Gap between bands −2 and −1 of a Dirac cone in a square superlattice with plane group p4mm

In the infinite plane, H = σ·p + U + mσz with p = −i∇ and

U = −0.3 C₁
m = 0.2 − 0.3 C₂
C₁ = cos x + cos y
C₂ = cos x cos y

The coordinates are the phases of the reciprocal basis vectors b₁ and b₂, the second anticlockwise of the first, and energies are in units of ħ|b₁| times the cone's velocity. Reciprocal vectors G = (h, j) have integer entries, and |G|² = h² + j². Number the bands in order as …, −1, 1, …, continuing from the bare cones. Bound Δ = min E₋₁(k) − max E₋₂(k).

Bounds, including those on ‖W‖ and |k| below, are rounded outwards (lower ones down, upper ones up). Percentages and bounds on Δ come from the printed numbers.

Subdivision and term-by-term estimates bound the two entries of W = U + mσz: −0.7 ≤ 0.2 − 0.3 C₁ − 0.3 C₂ ≤ 0.51 and −0.51 ≤ −0.2 − 0.3 C₁ + 0.3 C₂ ≤ 0.7. So ‖W‖ ≤ 0.7.

H has no lowest level, so a truncated matrix A gives no bound by itself. In the window |E| < 1.1, and for |k| ≤ 0.708, an omitted wave keeps a margin d = |G| − 0.708 − 0.7 − 1.1. If every d is positive, the omitted block of H − E has an inverse between ±1/d, even while W is being switched on. So by the Schur complement, with N states kept, bands −2 and −1 lie between levels N/2 − 1 and N/2 of A − R and the same levels of A + R, where R = Σ W|p⟩⟨p|W/d over the omitted states. A bound counts only if it falls inside the window. Where a coarse search puts the edges:

states | least d | E₋₂ at X, in A | certified | E₋₁ at M, in A | certified
18 | (√4 − 0.708) − 1.8 ≈ −0.51 | −0.5859 | no bound | −0.4558 | no bound
42 | (√8 − 0.708) − 1.8 ≈ 0.32 | −0.5720 | [−0.5733, −0.5706] | −0.4315 | [−0.439, −0.423]
90 | (√16 − 0.708) − 1.8 ≈ 1.49 | −0.57183 | [−0.57184, −0.57183] | −0.43129 | [−0.43130, −0.43129]

In A, E₋₂ is too low with 18 or 42 states, and E₋₁ is too low with 18 or 42 states. The lattice's symmetries, with the spin turned to match and time reversed for each reflection, leave 1/8 of the zone, a triangle with corners Γ = (0, 0), X = (1/2, 0) and M = (1/2, 1/2).

k | bare cones | E₋₂ | E₋₁
Γ | −1.00, 0 | [−0.885, −0.884] | [−0.143, −0.142]
X | −0.50, −0.50 | [−0.572, −0.571] | [−0.386, −0.385]
M | −0.71, −0.71 | [−0.672, −0.671] | [−0.432, −0.431]

A is affine in k. On a triangle, the top Ritz value of A + R in the centre's states up to band −2 is convex, and so greatest at a corner. Six triangles give E₋₂ ≤ −0.536:

corners | top Ritz value there
Γ, (1/4, 0), (1/4, 1/4) | −0.872, −0.707, −0.687
(1/4, 0), (3/8, 1/8), (1/4, 1/4) | −0.699, −0.627, −0.701
(1/4, 0), X, (3/8, 1/8) | −0.697, −0.536, −0.626
(1/4, 1/4), (3/8, 1/8), (1/2, 1/4) | −0.697, −0.627, −0.594
(1/4, 1/4), (1/2, 1/4), M | −0.656, −0.614, −0.638
(3/8, 1/8), X, (1/2, 1/4) | −0.615, −0.550, −0.609

For E₋₁, add to A − R a large multiple of the projector on the centre's states up to band −2. By its rank, the least eigenvalue is still at most the level that bounds E₋₁. That is concave, and so least at a corner. Six triangles give E₋₁ ≥ −0.442:

corners | least eigenvalue there
Γ, (1/4, 0), (1/4, 1/4) | −0.148, −0.259, −0.332
(1/4, 0), X, (1/4, 1/4) | −0.263, −0.431, −0.327
(1/4, 1/4), X, (1/2, 1/4) | −0.344, −0.413, −0.425
(1/4, 1/4), (1/2, 1/4), (3/8, 3/8) | −0.340, −0.427, −0.412
(3/8, 3/8), (1/2, 1/4), (1/2, 3/8) | −0.416, −0.410, −0.427
(3/8, 3/8), (1/2, 3/8), M | −0.419, −0.426, −0.442

Conversely, E₋₂ ≥ −0.57184 at X and E₋₁ ≤ −0.43129 at M, so Δ ≤ 0.14055. The slack is the distance to that, as a share of its size. Now bisect the worst cell repeatedly, each half keeping its parent's bound if that is better.

triangles | max E₋₂ ≤ | min E₋₁ ≥ | Δ ≥ | slack | time
6 + 6 | −0.536 | −0.442 | 0.094 | 33% | 0.2 s
24 + 24 | −0.57173 | −0.43130 | 0.14043 | 0.085% | 0.9 s

So 0.14043 ≤ Δ ≤ 0.14055. Discarding the cells whose bounds rule them out puts the maximum within 0.016 of X and the minimum within 0.0056 of M, up to symmetry, so the gap is indirect.